Rabi model: second level of a sector

A doublet (σz = ±1, σ₊ = σ₋† = |↑⟩⟨↓|) couples to an untruncated oscillator a. In units of a's quantum,
H = a†a + 0.25σz + 0.2(a + a†)(σ₊ + σ₋).
Enclose the second-lowest eigenvalue E among the states that H connects to |0,↓⟩ (no quanta).

Bounds are rounded outwards (lower ones down, upper ones up). Gaps and percentage errors come from the printed numbers.

aσ₊ annihilates |0,↓⟩, and a†σ₊ and a†σ₋ alternately generate |0,↓⟩, |1,↑⟩, |2,↓⟩, |3,↑⟩, |4,↓⟩, …. In this chain d(n) = ⟨n|H|n⟩ and β(n) = ⟨n−1|H|n⟩², counting sites from 0.
|2j,↓⟩: d(2j) = 2j − 0.25, β(2j) = 0.04(2j).
|2j+1,↑⟩: d(2j+1) = (2j+1) + 0.25 = 2j + 1.25, β(2j+1) = 0.04(2j+1).
Thus d = −0.25, 1.25, 1.75, 3.25, 3.75, 5.25, 5.75, 7.25, … and β = 0, 0.04, 0.08, 0.12, 0.16, 0.2, 0.24, 0.28, ….

For any weight q > 0, a link can lower the energy by at most qψ(n)² + (β/q)ψ(n−1)², by a completed square. So H ≥ diag R, with R(n) = d(n) − q(n) − β(n+1)/q(n+1) and q(0) = 0. For the tail, q(2j) = 0.625(2j) and q(2j+1) = 0.625(2j+1) give
R(2j) = 2j − 0.25 − 0.625(2j) − 0.064 = 0.75j − 0.314,
R(2j+1) = 2j + 1.25 − 0.625(2j+1) − 0.064 = 0.75j + 0.561.
Beyond site 4, R(n) ≥ R(6) = 1.936 ≥ x = 1.134, so there the pivots of H − x, eliminated inwards by p(n) = d(n) − x − β(n+1)/p(n+1), are at least q(n). From q(5) = 3.125, rounding down:
p(4): 2.616 − 0.2/3.125 → 2.552
p(3): 2.116 − 0.16/2.552 → 2.053
p(2): 0.616 − 0.12/2.053 → 0.557
p(1): 0.116 − 0.08/0.557 → −0.028
p(0): −1.384 + 0.04/0.028 → 0.044
With one negative pivot, Sylvester's law of inertia allows at most one level below x, so E ≥ 1.134.

Cutting the chain after site 4 can only raise each level (Ritz). At x = 1.136, rounding up:
p(4): 2.614 → 2.614
p(3): 2.114 − 0.16/2.614 → 2.053
p(2): 0.614 − 0.12/2.053 → 0.556
p(1): 0.114 − 0.08/0.556 → −0.029
p(0): −1.386 + 0.04/0.029 → −0.006
Two are negative, so E < 1.136.

Likewise, with more digits and enough sites to converge, for levels 1 to 3:
level | uncoupled | lower | upper
1 | −0.25 | −0.2770 | −0.2769
2 | 1.25 | 1.1351 | 1.1352
3 | 1.75 | 1.8095 | 1.8096
Levels 2 and 3 stay at least 0.674 apart.

Levels 1 to 3 have the mean spacing D ≈ 1.04. Each row is a separate certificate, whose pivots keep more digits than the worked ones.
last site kept | lower (pivots) | upper (chain cut there) | gap/D | time
1 | 0.43 (tail) | 1.28 | 0.82 | 4 ms
2 | 1.133 | 1.147 | 0.013 | 3 ms
3 | 1.13509 | 1.13546 | 3.6e-4 | 3 ms
4 | 1.1351030 | 1.1351119 | 8.6e-6 | 3 ms
5 | 1.13510509 | 1.13510521 | 1.2e-7 | 3 ms
6 | 1.1351051126 | 1.1351051139 | 1.3e-9 | 4 ms
(tail): set by the least R further out.

The uncertified eigenvector's largest weights are 78% on |1,↑⟩ and 20% on |2,↓⟩, with ⟨a†a⟩ ≈ 1.20 and ⟨σz⟩ ≈ 0.566. Second-order perturbation theory about site 1 gives 1.25 + 0.04/1.5 − 0.08/0.5 ≈ 1.1167, which is too low by 1.8% of D.